An angle-dependent inverse-square term in three dimensions

(a) In polar coordinates in three dimensions, let K = −∇² + 16r² + V(θ)/r² with V = −cos²θ (ħ²/2m = 1). Decide whether K is bounded below, and if so enclose its lowest energy E₀.
(b) As in (a), with V = −2 cos²θ.
(c) As in (a), with V = −9 cos²θ.

Bounds are rounded outwards (lower ones down, upper ones up). Gaps and percentages come from the rounded numbers as printed.

(a) Let Λ be the lowest level of the angular operator H = L² + V. The radial problem has Λ/r², so by Hardy's inequality K is bounded below if Λ > −1/4, and not if Λ < −1/4. The ground state of H has no node, so work among functions of θ alone. The angular Laplacian is Δψ = ψ″ + ψ′ cot θ, with weight sin θ. With c = cos θ ∈ [−1, 1], V = −c².

For real W(θ), integrating ‖ψ′ + Wψ‖² by parts gives H = A†A + U, with A = d/dθ + W and U = V + div W − W², where div W = W′ + W cot θ. As A†A ≥ 0, Λ ≥ inf U, and a number lies under U if the difference can be written with no negative term. With W = (bc³ + ac) sin θ, U = b²c⁸ + (2ab − b²)c⁶ + (a² − 2ab + 5b)c⁴ + (−a² + 3a − 3b − 1)c² − a, and inf U is largest near a = 0.348 and b = −0.0229. For W = (7c/20 − c³/40) sin θ,
  div W = −c⁴/8 + 9c²/8 − 7/20 and W² = −c⁸/1600 + 29c⁶/1600 − 7c⁴/50 + 49c²/400
  U = c⁸/1600 − 29c⁶/1600 + 3c⁴/200 + c²/400 − 7/20
  U + 7/20 = c⁸/1600 − 29c⁶/1600 + 3c⁴/200 + c²/400 = c²(1 − c²)[c²(7/400 − c²/1600) + 1/400] ≥ 0
so Λ ≥ −7/20 = −0.35.

Take ψ = 1 + c²/6, so that ψ′ = −(c/3) sin θ. Averaging over the normalized measure, ⟨cⁿ⁺²⟩/⟨cⁿ⟩ = (n + 1)/(n + 3) and odd moments vanish, so ⟨c²⟩ = 1/3, ⟨c⁴⟩ = 1/5 and ⟨c⁶⟩ = 1/7. Then
  norm = ⟨c⁴/36 + c²/3 + 1⟩ = 1/180 + 1/9 + 1 = 67/60
  kinetic = ⟨−c⁴/9 + c²/9⟩ = −1/45 + 1/27 = 2/135
  potential = ⟨−c⁶/36 − c⁴/3 − c²⟩ = −1/252 − 1/15 − 1/3 = −509/1260
and Λ ≤ (2/135 − 509/1260)/(67/60) = −1471/4221 < −0.34849.

So −0.35000 ≤ Λ ≤ −0.34849, a gap of 1.5% of Λ's distance from the Hardy limit (0.0986). Numerically (uncertified) Λ ≈ −0.348602. On the same scale the lower bound misses it by 1.4%, and the upper by 0.11%. As Λ < −1/4, K is unbounded below: shrinking a state sends its energy to −∞.

(b) With c = cos θ ∈ [−1, 1], V = −2c².

With W = ac sin θ, U = a²c⁴ + (−a² + 3a − 2)c² − a, and inf U is largest near a = 0.684. For W = (2c/3) sin θ,
  div W = 2c² − 2/3 and W² = 4c²/9 − 4c⁴/9
  U = 4c⁴/9 − 4c²/9 − 2/3
  U + 7/9 = 4c⁴/9 − 4c²/9 + 1/9 = (4/9)(c² − 1/2)² ≥ 0
so Λ ≥ −7/9 > −0.7778.

Take ψ = 1 + c²/3, so that ψ′ = −(2c/3) sin θ. Averaging over the normalized measure, ⟨cⁿ⁺²⟩/⟨cⁿ⟩ = (n + 1)/(n + 3) and odd moments vanish, so ⟨c²⟩ = 1/3, ⟨c⁴⟩ = 1/5 and ⟨c⁶⟩ = 1/7. Then
  norm = ⟨c⁴/9 + 2c²/3 + 1⟩ = 1/45 + 2/9 + 1 = 56/45
  kinetic = ⟨−4c⁴/9 + 4c²/9⟩ = −4/45 + 4/27 = 8/135
  potential = ⟨−2c⁶/9 − 4c⁴/3 − 2c²⟩ = −2/63 − 4/15 − 2/3 = −304/315
and Λ ≤ (8/135 − 304/315)/(56/45) = −107/147 < −0.7278.

So −0.7778 ≤ Λ ≤ −0.7278, a gap of 10% of Λ's distance from the Hardy limit (0.479). Numerically (uncertified) Λ ≈ −0.72939. On the same scale the lower bound misses it by 10%, and the upper by 0.33%. As Λ < −1/4, K is unbounded below: shrinking a state sends its energy to −∞.

(c) With c = cos θ ∈ [−1, 1], V = −9c².

With W = (bc³ + ac) sin θ, U = b²c⁸ + (2ab − b²)c⁶ + (a² − 2ab + 5b)c⁴ + (−a² + 3a − 3b − 9)c² − a, and inf U is largest near a = 3.25 and b = −1.00. For W = (13c/4 − c³) sin θ,
  div W = −5c⁴ + 51c²/4 − 13/4 and W² = −c⁸ + 15c⁶/2 − 273c⁴/16 + 169c²/16
  U = c⁸ − 15c⁶/2 + 193c⁴/16 − 109c²/16 − 13/4
  U + 91/20 = (c² − 9/20)²[(1 − c²)(28/5 − c²) + 1399/8650] + (1369/8650)(c² − 679/740)² ≥ 0
so Λ ≥ −91/20 = −4.55.

Take ψ = 1 + 2c² + 3c⁴/2, so that ψ′ = (−6c³ − 4c) sin θ. Averaging over the normalized measure, ⟨cⁿ⁺²⟩/⟨cⁿ⟩ = (n + 1)/(n + 3) and odd moments vanish, so ⟨c²⟩ = 1/3, ⟨c⁴⟩ = 1/5, ⟨c⁶⟩ = 1/7, ⟨c⁸⟩ = 1/9 and ⟨c¹⁰⟩ = 1/11. Then
  norm = ⟨9c⁸/4 + 6c⁶ + 7c⁴ + 4c² + 1⟩ = 1/4 + 6/7 + 7/5 + 4/3 + 1 = 2033/420
  kinetic = ⟨−36c⁸ − 12c⁶ + 32c⁴ + 16c²⟩ = −4 − 12/7 + 32/5 + 16/3 = 632/105
  potential = ⟨−81c¹⁰/4 − 54c⁸ − 63c⁶ − 36c⁴ − 9c²⟩ = −81/44 − 6 − 9 − 36/5 − 3 = −5949/220
and Λ ≤ (632/105 − 5949/220)/(2033/420) < −4.3429.

So −4.5500 ≤ Λ ≤ −4.3429, a gap of 5.1% of Λ's distance from the Hardy limit (4.09). Numerically (uncertified) Λ ≈ −4.34329. On the same scale the lower bound misses it by 5.1%, and the upper by 0.0095%. As Λ < −1/4, K is unbounded below: shrinking a state sends its energy to −∞.